Bazley's bounds for two particles in a two-dimensional trap, with Lorentzian repulsion

Two particles in ℝ² have H = ½(p₁² + p₂² + r₁² + r₂²) + V in oscillator units, with V = 20/(4 + r²) at distance r. E is the lowest level with relative angular momentum 1 (as for polarized fermions) and an unexcited centre of mass.

Bounds are rounded outwards (lower ones down, upper ones up). Gaps come from the printed numbers.

Write the state as f(r) times the free r exp(−r²/4). On f, H = 3 + K + V, and means ⟨…⟩ have the weight r³ exp(−r²/2). Here Krᵏ = k rᵏ − k(k + 2) rᵏ⁻², so Kr² = −8 + 2r² and Kr⁴ = −24r² + 4r⁴. ⟨Krᵏ⟩ = 0 gives ⟨r²⟩ = 4, ⟨r⁴⟩ = 24, ⟨r⁶⟩ = 192, ⟨r⁸⟩ = 1920 and ⟨r¹⁰⟩ = 23040.

K has eigenfunctions f₀ = 1, f₁ = 1 − (1/4)r² and f₂ = 1 − (1/2)r² + (1/24)r⁴, at 0, 2 and 4, and ⟨f₁²⟩ = ⟨1 − (1/2)r² + (1/16)r⁴⟩ = 1 − 2 + 3/2 = 1/2 and ⟨f₂²⟩ = ⟨1 − r² + (1/3)r⁴ − (1/24)r⁶ + (1/576)r⁸⟩ = 1 − 4 + 8 − 8 + 10/3 = 1/3. If P projects on the first n, Schwarz's inequality gives Bazley's V ≥ P(PV⁻¹P)⁻¹P. K plus this smaller operator is an n × n matrix with all other levels untouched, so its levels are lower bounds. V⁻¹ = (4 + r²)/20 needs
⟨f₀|4 + r²|f₀⟩ = ⟨4 + r²⟩ = 4 + 4 = 8
⟨f₀|4 + r²|f₁⟩ = ⟨4 − (1/4)r⁴⟩ = 4 − 6 = −2
⟨f₁|4 + r²|f₁⟩ = ⟨4 − r² − (1/4)r⁴ + (1/16)r⁶⟩ = 4 − 4 − 6 + 12 = 6
⟨f₀|4 + r²|f₂⟩ = ⟨4 − r² − (1/3)r⁴ + (1/24)r⁶⟩ = 4 − 4 − 8 + 8 = 0
⟨f₁|4 + r²|f₂⟩ = ⟨4 − 2r² − (1/12)r⁴ + (1/8)r⁶ − (1/96)r⁸⟩ = 4 − 8 − 2 + 24 − 20 = −2
⟨f₂|4 + r²|f₂⟩ = ⟨4 − 3r² + (1/3)r⁴ + (1/6)r⁶ − (5/144)r⁸ + (1/576)r¹⁰⟩ = 16/3.
Normalized, V⁻¹ ≈ [[0.4000, −0.1414, 0], [−0.1414, 0.6000, −0.2449], [0, −0.2449, 0.8000]], which is inverted before rounding.
n = 1 gives the level 20/8 ≈ 2.500, but f₁ stays at 2, so only E − 3 ≥ 2.
For n = 2, inverting and adding K gives [[2.7273, 0.6428], [0.6428, 3.8182]], with lowest eigenvalue 3.27275 − √(0.54545² + 0.6428²) ≈ 2.430 < 4, so E − 3 ≥ 2.429.
For n = 3, inverting and adding K gives [[2.763, 0.744, 0.228], [0.744, 4.105, 0.645], [0.228, 0.645, 5.447]], with lowest eigenvalue 2.431 < 6, so E − 3 ≥ 2.431.

Rayleigh–Ritz in the same functions gives upper bounds. Here are the bounds on E − 3, with gaps relative to V's shift of this level, about 2.43.
n | lower | upper | gap
1 | 2.000 | 2.774 | 32%
2 | 2.4296 | 2.4326 | 0.12%
4 | 2.431102 | 2.431124 | 0.00091%
8 | 2.431118288 | 2.431118372 | 3.5×10⁻⁶%
16 | 2.43111836313 | 2.43111836321 | 3.3×10⁻⁹%
Altogether 5.43111836313 ≤ E ≤ 5.43111836321.